Raising a lower bound with many small moment matrices: the π electrons of nitrosyl fluoride with its O–N bond stretched to 1.45 Å

Nitrosyl fluoride (FNO, SMILES O=NF), with its O–N bond stretched from 1.14 to 1.45 Å. We keep 4 electrons in 3 atom-centred combinations of RHF/cc-pVDZ orbitals, and freeze the other 20. They are 1 = p(O), 2 = p(N), 3 = p(F).

Let a_p and b_p remove an up and a down electron from orbital p, and E_pq = a_p†a_q + b_p†b_q. Then H = Σ h_pq E_pq + ½ Σ (pq|rs) (E_pq E_rs − δ_qr E_ps) is defined by these rounded integrals, with h_pq = h_qp and (pq|rs) = (qp|rs) = (rs|pq). Any others are set to zero. That can drop small repulsion integrals, apart from their mean field, which we add to h. With that and the rounding, this H is only a model of the active space. Energies are in millihartree.
h11 = −1531, h22 = −1574, h33 = −2081, h12 = −85, h13 = 1, h23 = −64
(11|11) = 788, (11|22) = 338, (11|33) = 213, (22|22) = 734, (22|33) = 327, (33|33) = 912
(12|12) = 4, (23|23) = 2
(11|12) = −12, (11|13) = 3, (11|23) = −2, (22|12) = −13, (22|23) = −7, (33|12) = −2, (33|23) = −9

E₀ is the lowest energy of this finite-basis H for 4 electrons with total spin 0. ⟨H⟩ is linear in the moments γ_pq = ⟨E_pq⟩ and Γ(pq|rs) = ⟨E_pq E_rs⟩ − δ_qr γ_ps, the spin-free one- and two-electron reduced density matrices (RDMs). As H is real, we can take the state to be real, with γ_pq = γ_qp and Γ(pq|rs) = Γ(rs|pq) = Γ(qp|sr). Minimizing ⟨H⟩ over all values of the moments that meet a chosen set of necessary conditions is a semidefinite program, and gives a lower bound (the variational 2-RDM method, or bootstrap).

Our operators are the excitations E_pq, the triplet excitations M_pq = √6 b_p†a_q, the singlet pairs S_pq = b_q a_p + b_p a_q, the triplet pairs T_pq = √6 a_q a_p, the hole pairs S† and T†, and c_p = √2 a_p and c†. The square roots only clear fractions. Averaging a state over all directions of its spin leaves γ and Γ unchanged, so we always do so, for trial states too. Then γ and Γ determine the averages of our operators' products. Normal ordering gives
⟨E_pq†E_rs⟩ = δ_pr γ_qs + Γ(qp|rs)
⟨M_pq†M_rs⟩ = 3δ_pr γ_qs − Γ(qp|rs) − 2Γ(qs|rp)
⟨S_pq†S_rs⟩ = Γ(pr|qs) + Γ(ps|qr)
For holes, add 2δ_pq w_rs + 2δ_rs w_pq − δ_ps w_rq − δ_rq w_ps to each Γ(pq|rs), where w = δ − γ.

The N-representability conditions that we impose are:
- Sum rules, two for the number of electrons and one for the total spin: R = Σ γ_pp − 4, R_pq = Σ_r Γ(pq|rr) − 3γ_pq and V_pq = Σ_r Γ(pr|rq) are zero.
- Box bounds: 0 ≤ γ_pp ≤ 2, 0 ≤ Γ(pp|qq) ≤ 4, and any other γ is within ±1 and Γ within ±2.
- ⟨A†A⟩ ≥ 0 for each single operator A above.
- The square O†O has ⟨O†O⟩ ≥ 0 for every real combination O of the operators in a chosen basis, so that their moment matrix ⟨A†B⟩ is positive semidefinite. It has a block for each type of operator, and the constant 1 counts as type E. Complete blocks give the P (S, T), Q (S†, T†) and G (E, M) conditions. With only two holes, Q alone would already be exact.

This H is small enough to diagonalize, so we do that first. To make a trial state, we take the main kets of the exact lowest state, and optimize and round their amplitudes. This trial state, which we don't normalize, gives an upper bound. In its kets, pq creates the singlet pair a_p†b_q† + a_q†b_p†, and pp creates a_p†b_p†.
ψ = 100|12 33⟩ + 60|11 33⟩ + 30|22 33⟩ − 18|13 22⟩ + 13|11 23⟩ + |11 22⟩
Its energy is U ≈ −5040.729, and its correlation energy, counted from the determinant of its most occupied natural orbitals, is 78. The orbitals hold 1.12, 0.92 and 1.96 electrons. By the gap we mean U minus the lower bound, and by a gain or loss a rise or fall of the lower bound. We also solve with complete blocks beforehand, and use that bound and E₀ to judge our progress and decide when to stop.

We start with an empty basis. The bound is then −5355.

Small matrices are cheaper than large ones, so instead of enlarging that basis we now choose small sets of operators of one type, and require each set's own moment matrix to be positive semidefinite. Sets may overlap. A step can start a new set, extend one, or merge two, and its cost is the number of new entries below the diagonal. At each step we look for moves that would rule out the current minimizer, and shortlist them by cheap estimates that use ψ. We try each candidate by solving again, and keep the one that gains most for its cost. Those that we show or work through are picked afterwards: the best of each sort of move, and a random sample of the others. Choices are made before rounding, and ties or very near ties are broken arbitrarily. Gains, losses and computed bounds follow from the rounded gaps, so a very small gain or loss shows as zero. Moments, matrix entries, weights and other diagnostics are each rounded from unrounded values, so they can disagree in the last digits, or show as zero when small. Numbers are computed in floating point unless they are called proved. Proved bounds are rounded outwards, and the windows between them come from the printed numbers, as do percentages. By the minimizer we mean the optimal moments, taken near their analytic centre if they aren't unique.

Step 1, showing only what we keep:
step | gap | choice | cost | gain
1 | 314 | start {T12, T13} | 1 | 128

The dual solution is a certificate: it writes ⟨H⟩ as the bound plus nonnegative terms, such as weighted squares. A term's slack is its value in ψ, so the slacks add up to the gap and show where the bound, or ψ, falls short. In a tight certificate, an operator's square can therefore have a large weight only if the operator nearly annihilates ψ. A certificate's split into squares isn't unique, so squares that we quote in different places can come from different splits.

Step 2. The gap is 185.6. We try 22 candidates, and show 5.
Terms with most slack, taking at most one from each block: 182(1 − γ12) has 50; the square of S22† with weight 63 has 36; 20(2 + Γ(13|32)) has 25.
candidate | a violated O | ⟨O†O⟩ | in ψ | cost | gain
start {E13, E23} | E13 + E23 | −2.0 | 0.51 | 1 | 20.0
start {M11, M31} | M31 − 0.8 M11 | −7.7 | 1.1 | 1 | 11.0
start {M12, M22} | M12 + 0.8 M22 | −7.7 | 0.60 | 1 | 4.0
start {M21, M31} | M21 − M31 | −10 | 1.3 | 1 | 16.2
start {S12†, S13†} | S13† + 0.8 S12† | −4.6 | 0.60 | 1 | 17.4
We start {E13, E23}.

Step 3. The gap is 165.6. We try 21 candidates, and show 3.
The off-diagonal moments that lower the minimizer's energy most, relative to ψ, are γ12 = 1.00 (0.72 in ψ; coefficient −170 in ⟨H⟩, counting every term with this moment), Γ(12|22) = 2 (0.25 in ψ; coefficient −26 in ⟨H⟩) and Γ(23|33) = 2 (0.20 in ψ; coefficient −18 in ⟨H⟩).
candidate | a violated O | ⟨O†O⟩ | in ψ | cost | gain
start {M11, M32} | M32 − 0.8 M11 | −7.0 | 1.0 | 1 | 17.4
start {M12, M13} | M12 − 0.8 M13 | −7.0 | 1.3 | 1 | 17.4
start {S23†, S33†} | S23† − S33† | −7.3 | 0.03 | 1 | 7.4
We start {M12, M13}.

Step 4. The gap is 148.2. We try 21 candidates, and show 5.
candidate | a violated O | ⟨O†O⟩ | in ψ | cost | gain
add M21 to {M12, M13} | M12 − M21 | −12 | 2.0 | 2 | 8.0
start {E11, E13} | E11 + E13 | −4.0 | 1.8 | 1 | 5.0
start {M11, M12} | M12 − 0.8 M11 | −7.6 | 0.71 | 1 | 3.7
start {M11, M31} | M31 − 0.8 M11 | −7.7 | 1.1 | 1 | 11.4
start {S23†, S33†} | S23† − S33† | −7.3 | 0.03 | 1 | 7.4
We start {M11, M31}.

Step 5. The gap is 136.8. We try 20 candidates, and show 3.
Terms with most slack: the square of S22† with weight 63 has 35; 61(2 − Γ(12|33)) has 35.
The minimizer has Γ(12|12) = −2 (0.14 in ψ; coefficient 4 in ⟨H⟩), γ11 = 1.02, γ22 = 1.01, Γ(11|22) = 1.03 and Γ(12|21) = 0.94. For O = M12 − M21,
⟨O†O⟩ = [3γ22 − 2Γ(11|22) − Γ(12|21)] + [3γ11 − 2Γ(11|22) − Γ(12|21)] + 6Γ(12|12) = 0.03 + 0.06 − 12.00 = −11.91, against 2.0 in ψ.
candidate | a violated O | ⟨O†O⟩ | in ψ | cost | gain
add M21 to {M12, M13} | M12 − M21 | −12 | 2.0 | 2 | 7.9
start {M12, M21} | M12 − M21 | −12 | 2.0 | 1 | 7.9
start {S11†, S22†} | S11† + S22† | −8.0 | 1.3 | 1 | 8.0
We start {S11†, S22†}.

Step 6. The gap is 128.8. We try 19 candidates, and show 8.
Slack in each block or other part of the certificate, leaving out any that rounds to zero: box bounds 51, single operators 27, E 21, M 3, S† 27.
The minimizer has Γ(22|23) = −1.71 (0.14 in ψ; coefficient −14 in ⟨H⟩), γ22 = 1.01, Γ(22|22) = 0.02 and Γ(23|32) = −0.96. For O = E32 + 0.8 E22,
⟨O†O⟩ = [γ22 + Γ(23|32)] + 0.64[γ22 + Γ(22|22)] + 1.6Γ(22|23) = 0.05 + 0.66 − 2.74 = −2.03, against 0.95 in ψ.
candidate | a violated O | ⟨O†O⟩ | in ψ | cost | gain
add S23† to {S11†, S22†} | S22† + S23† | −7.5 | 0.35 | 2 | 7.5
start {E22, E23, E32} | E32 + 0.8 E22 + 0.8 E23 | −6.5 | 2.1 | 3 | 9.7
start {E22, E32} | E32 + 0.8 E22 | −2.0 | 0.95 | 1 | 5.8
start {M11, M12} | M12 − 0.8 M11 | −7.7 | 0.71 | 1 | 3.7
start {M22, M32, M33} | M32 + 0.8 M33 − 0.5 M22 | −13 | 1.2 | 3 | 7.2
start {S23, S33} | S23 − 0.7 S33 | −2.7 | 2.2 | 1 | 4.0
start {S11†, S12†} | S11† + 0.8 S12† | −5.2 | 0.39 | 1 | 4.0
start {S22†, S23†} | S22† + S23† | −7.5 | 0.35 | 1 | 7.5
We start {S22†, S23†}.

Step 7. The gap is 121.3. We try 18 candidates, and show 5.
The minimizer has Γ(12|22) = 2 (0.25 in ψ; coefficient −26 in ⟨H⟩), Γ(11|12) = −1 (0.49 in ψ; coefficient −24 in ⟨H⟩), γ11 = 1.01, γ12 = 1, γ22 = 1.02, Γ(11|11) = 0.03, Γ(11|22) = 1.03, Γ(12|21) = 0.93 and Γ(22|22) = 0.04. For O = M12 − 0.5 M11 + 0.5 M22,
⟨O†O⟩ = [3γ22 − 2Γ(11|22) − Γ(12|21)] + 0.25[3γ11 − 3Γ(11|11)] + 0.25[3γ22 − 3Γ(22|22)] − [3γ12 − 3Γ(11|12)] − 3Γ(12|22) + 0.5[Γ(11|22) + 2Γ(12|21)] = 0.07 + 0.74 + 0.74 − 6.00 − 6.00 + 1.45 = −9.00, against 1.2 in ψ.
candidate | a violated O | ⟨O†O⟩ | in ψ | cost | gain
add M11 to {M12, M13} | M12 − 0.8 M11 | −7.7 | 0.71 | 2 | 4.2
add S12† to {S11†, S22†} | S11† + 0.8 S12† | −5.2 | 0.39 | 2 | 72.0
start {E21, E22} | E22 − 0.9 E21 | −2.8 | 0.79 | 1 | 3.1
start {M11, M12, M22} | M12 − 0.5 M11 + 0.5 M22 | −9.0 | 1.2 | 3 | 3.7
start {S22†, S33†} | S22† + S33† | −8.0 | 0.58 | 1 | 4.0
We add S12† to {S11†, S22†}.

Step 8. The gap is 49.3. We try 22 candidates, and show 6.
Terms with most slack: the square of E13 + 0.95 E23 with weight 59 has 28; the square of S22† + 0.89 S11† + 0.47 S12† with weight 50 has 12.
Off the diagonal, the energy is lowered most by Γ(12|22) = 0.43 (0.25 in ψ; coefficient −26 in ⟨H⟩), Γ(23|23) = −2 (0.00 in ψ; coefficient 2 in ⟨H⟩) and Γ(11|12) = 0.57 (0.49 in ψ; coefficient −24 in ⟨H⟩).
candidate | a violated O | ⟨O†O⟩ | in ψ | cost | gain
add M32 to {M11, M31} | M31 − M32 | −1.6 | 0.01 | 2 | 43.0
start {M12, M22} | M12 + 0.4 M22 | −0.49 | 0.062 | 1 | 22.9
start {M12, M33} | M12 − M33 | −1.5 | 0.29 | 1 | 28.7
start {M23, M32} | M32 − 0.8 M23 | −7.7 | 2.1 | 1 | 3.8
start {M31, M32} | M31 − M32 | −1.6 | 0.01 | 1 | 40.8
start {S22, S33} | S22 + 0.6 S33 | −3.3 | 1.6 | 1 | 3.4
We start {M31, M32}.

Step 9. The gap is 8.54. We try 20 candidates, and show 6.
Slack by part: box bounds 5.7, M 2.5, S† 0.1, T 0.2.
Terms with most slack: 2.0(2 + Γ(23|23)) has 4.0; the square of M12 − 0.33 M13 with weight 7.0 has 2.0; 2.0(1 + γ13) has 1.7.
Off the diagonal, the energy is lowered most by Γ(23|23) = −2 (0.00 in ψ; coefficient 2 in ⟨H⟩), Γ(23|33) = 0.36 (0.20 in ψ; coefficient −18 in ⟨H⟩) and γ13 = −1 (−0.15 in ψ; coefficient 2 in ⟨H⟩).
candidate | a violated O | ⟨O†O⟩ | in ψ | cost | gain
merge {M11, M31} and {M31, M32} | M32 − 0.3 M11 | −0.25 | 0.041 | 1 | 2.26
add S33† to {S22†, S23†} | S33† + 0.9 S22† | −6.8 | 0.47 | 2 | 4.64
start {E23, E32} | E32 + 0.8 E23 | −2.4 | 0.76 | 1 | 3.49
start {M23, M32} | M32 − 0.8 M23 | −7.5 | 2.1 | 1 | 3.73
start {S12†, S13†} | S13† + 0.3 S12† | −0.17 | 0.023 | 1 | 2.28
start {S22†, S33†} | S33† + 0.9 S22† | −6.8 | 0.47 | 1 | 4.00
We start {S22†, S33†}.

Step 10. The gap is 4.54. We try 24 candidates, and show 7.
Slack by part: box bounds 1.71, M 2.52, S† 0.13, T 0.18.
Off the diagonal, the energy is lowered most by Γ(23|33) = 0.36 (0.20 in ψ; coefficient −18 in ⟨H⟩), γ13 = −1 (−0.15 in ψ; coefficient 2 in ⟨H⟩) and γ12 = 0.730 (0.725 in ψ; coefficient −170 in ⟨H⟩).
The minimizer has γ13 = −1 (−0.15 in ψ; coefficient 2 in ⟨H⟩). For A = M12, B = M11 and C = M13,
⟨A†A⟩ = 3γ22 − 2Γ(11|22) − Γ(12|21) = 0.29
⟨A†B⟩ = 3γ12 − 3Γ(11|12) = 0.75, ⟨B†B⟩ = 3γ11 − 3Γ(11|11) = 2.41
⟨A†C⟩ = 3γ23 − 2Γ(11|23) − Γ(12|31) = 0.86, ⟨B†C⟩ = 3γ13 − 3Γ(11|13) = −2.61, ⟨C†C⟩ = 3γ33 − 2Γ(11|33) − Γ(13|31) = 2.60
So O = A − 0.8B − 0.8C has ⟨O†O⟩ = −2.4, against 1.5 in ψ.
candidate | a violated O | ⟨O†O⟩ | in ψ | cost | gain
merge {M11, M31} and {M31, M32} | M32 − 0.3 M11 | −0.25 | 0.041 | 1 | 2.25
add M11 to {M12, M13} | M12 − 0.8 M11 − 0.8 M13 | −2.4 | 1.5 | 2 | 3.13
add M32 to {M12, M13} | M32 − 0.9 M12 | −3.1 | 0.07 | 2 | 0.00
add M32 to {M11, M31} | M32 − 0.3 M11 | −0.25 | 0.041 | 2 | 2.25
add S23† to {S22†, S33†} | S33† − 0.9 S23† | −0.55 | 0.025 | 2 | 0.64
start {M23, M33} | M33 + 0.3 M23 | −0.26 | 0.040 | 1 | 0.64
start {S12†, S13†} | S13† + 0.3 S12† | −0.17 | 0.023 | 1 | 2.28
We start {S12†, S13†}.

Step 11. The gap is 2.263. We try 22 candidates, and show 9.
Terms with most slack: 2.0(1 + γ13) has 1.7.
Off the diagonal, the energy is lowered most by γ13 = −1 (−0.15 in ψ; coefficient 2 in ⟨H⟩), γ23 = 0.208 (0.203 in ψ; coefficient −128 in ⟨H⟩), Γ(11|13) = −0.129 (−0.103 in ψ; coefficient 6 in ⟨H⟩) and Γ(11|23) = 0.293 (0.266 in ψ; coefficient −4 in ⟨H⟩).
candidate | a violated O | ⟨O†O⟩ | in ψ | cost | gain
merge {S11†, S12†, S22†} and {S12†, S13†} | S11† − S13† | −3.3 | 0.02 | 2 | 1.666
add E11 to {E13, E23} | E13 + 0.6 E11 + 0.4 E23 | −0.22 | 0.83 | 2 | 0.386
add M33 to {M12, M13} | M33 − 0.7 M13 | −3.9 | 0.77 | 2 | 0.457
add S13† to {S11†, S12†, S22†} | S11† − S13† | −3.3 | 0.02 | 3 | 1.666
add T23 to {T12, T13} | T12 − 0.7 T23 | −2.8 | 0.80 | 2 | 1.721
start {E22, E31} | E31 + 0.7 E22 | −1.7 | 0.31 | 1 | 0.502
start {E31, E33} | E31 + 0.5 E33 | −1.2 | 0.74 | 1 | 0.694
start {S11†, S13†} | S11† − S13† | −3.3 | 0.02 | 1 | 1.666
start {T12, T23} | T12 − 0.7 T23 | −2.8 | 0.80 | 1 | 1.624
We start {S11†, S13†}.

Step 12. The gap is 0.597. We try 22 candidates, and show 5.
Slack by part: M 0.34, S† 0.07, T 0.19.
candidate | a violated O | ⟨O†O⟩ | in ψ | cost | gain
merge {S22†, S23†} and {S22†, S33†} | S23† + S33† + 0.3 S22† | −0.042 | 0.0056 | 1 | 0.547
add M12 to {M31, M32} | M32 − 0.8 M12 | −0.36 | 0.051 | 2 | 0.000
add S33† to {S22†, S23†} | S23† + S33† + 0.3 S22† | −0.042 | 0.0056 | 2 | 0.547
start {S23†, S33†} | S33† + 0.4 S23† | −0.0092 | 0.0028 | 1 | 0.515
start {c1†, c2†, c3†} | c3† + 0.15 c2† − 0.07 c1† | −0.0020 | 0.0012 | 3 | 0.055
We merge {S22†, S23†} and {S22†, S33†}.

We stop here, because the gap meets our target of 0.268. We did try 20 more candidates, which would have gained up to 0.033, but we leave them out. We end with 9 sets and 13 entries, for which the bound is −5040.779 and the gap is 0.050:
set | loss if removed
E13, E23 | 0.000
M12, M13 | 0.000
M11, M31 | 7.34
M31, M32 | 42.2
S11†, S12†, S22† | 122.8
S12†, S13† | 2.192
S11†, S13† | 1.708
S22†, S23†, S33† | 11.75
T12, T13 | 0.000
Merging all the sets of each type would take 27 entries and leave a gap of 0.014.

Completing every block, which gives all of P, Q and G, would leave a gap of 0.014. Adding the T1 and T2 conditions as well, ⟨O†O + OO†⟩ ≥ 0 for every cubic O, would leave 0.014.

For a proof in whole numbers, we take the conditions that we chose, and leave out operators or split blocks wherever that loses little. We then search for whole numbers near their sum-of-squares certificate for 40⟨H⟩, by lattice reduction and simulated annealing, having found nothing good enough for 10⟨H⟩ or 20⟨H⟩. Each Gram matrix Z below is given by its lower triangle. It is positive semidefinite, since in Gaussian elimination every pivot is positive, and so Σ Z_AB ⟨A†B⟩ ≥ 0.

M31: 359
M11: −53 8
Pivots: 359, 0.18

M31: 1937
M32: −1493 1160
Pivots: 1937, 9.2

S11†: 6791
S22†: 40 3356
S12†: 2039 2019 1813
Pivots: 6791, 3356, 0.46

S13†: 9254
S12†: 1640 291
Pivots: 9254, 0.36

S13†: 30
S11†: −20 17
Pivots: 30, 3.7

S33†: 11784
S23†: 1500 7332
S22†: 20 1540 332
Pivots: 11784, 7141, 1.0

Sum rules: −18768 R + 3588 R11 − 6130 R12 + 7828 R22 − 3440 R23 + 240 R33 − 1420 V11 − 2986 V12 − 524 V22 − 3280 V23 − 5568 V33
Subtract the averages of all these from 40⟨H⟩. For example, these coefficients of 40⟨H⟩ split as follows:
γ12: −6800 = −8958 (M) − 16232 (S†) + 18390 (sum rules)
γ23: −5120 = −15440 (S†) + 10320 (sum rules)
Γ(11|12): −960 = 8156 (S†) − 9116 (sum rules)
Γ(12|21): 160 = 2104 (S†) − 1944 (sum rules)
Γ(12|22): −1040 = 8076 (S†) − 9116 (sum rules)
Γ(12|33): −160 = 5972 (M) − 6130 (sum rules) − 2 (remainder)
Γ(22|23): −560 = 6160 (S†) − 6720 (sum rules)
Γ(23|32): 80 = −1160 (M) + 7332 (S†) − 6092 (sum rules)
Γ(23|33): −720 = 6000 (S†) − 6720 (sum rules)
The remainder is −201632 + 2Γ(11|13) − 2Γ(12|33), which by the box bounds is at least −201640.
So E₀ ≥ −201640/40. The computed bound was −5040.779, so this shorter proof gives up 0.221.

With the trial state, we have proved −5041.000 ≤ E₀ ≤ −5040.729, a window of 0.271, or 0.35% of ψ's correlation energy. Our earlier diagonalization gave E₀ ≈ −5040.743, so the lower bound is off by 0.257 and the upper by 0.014.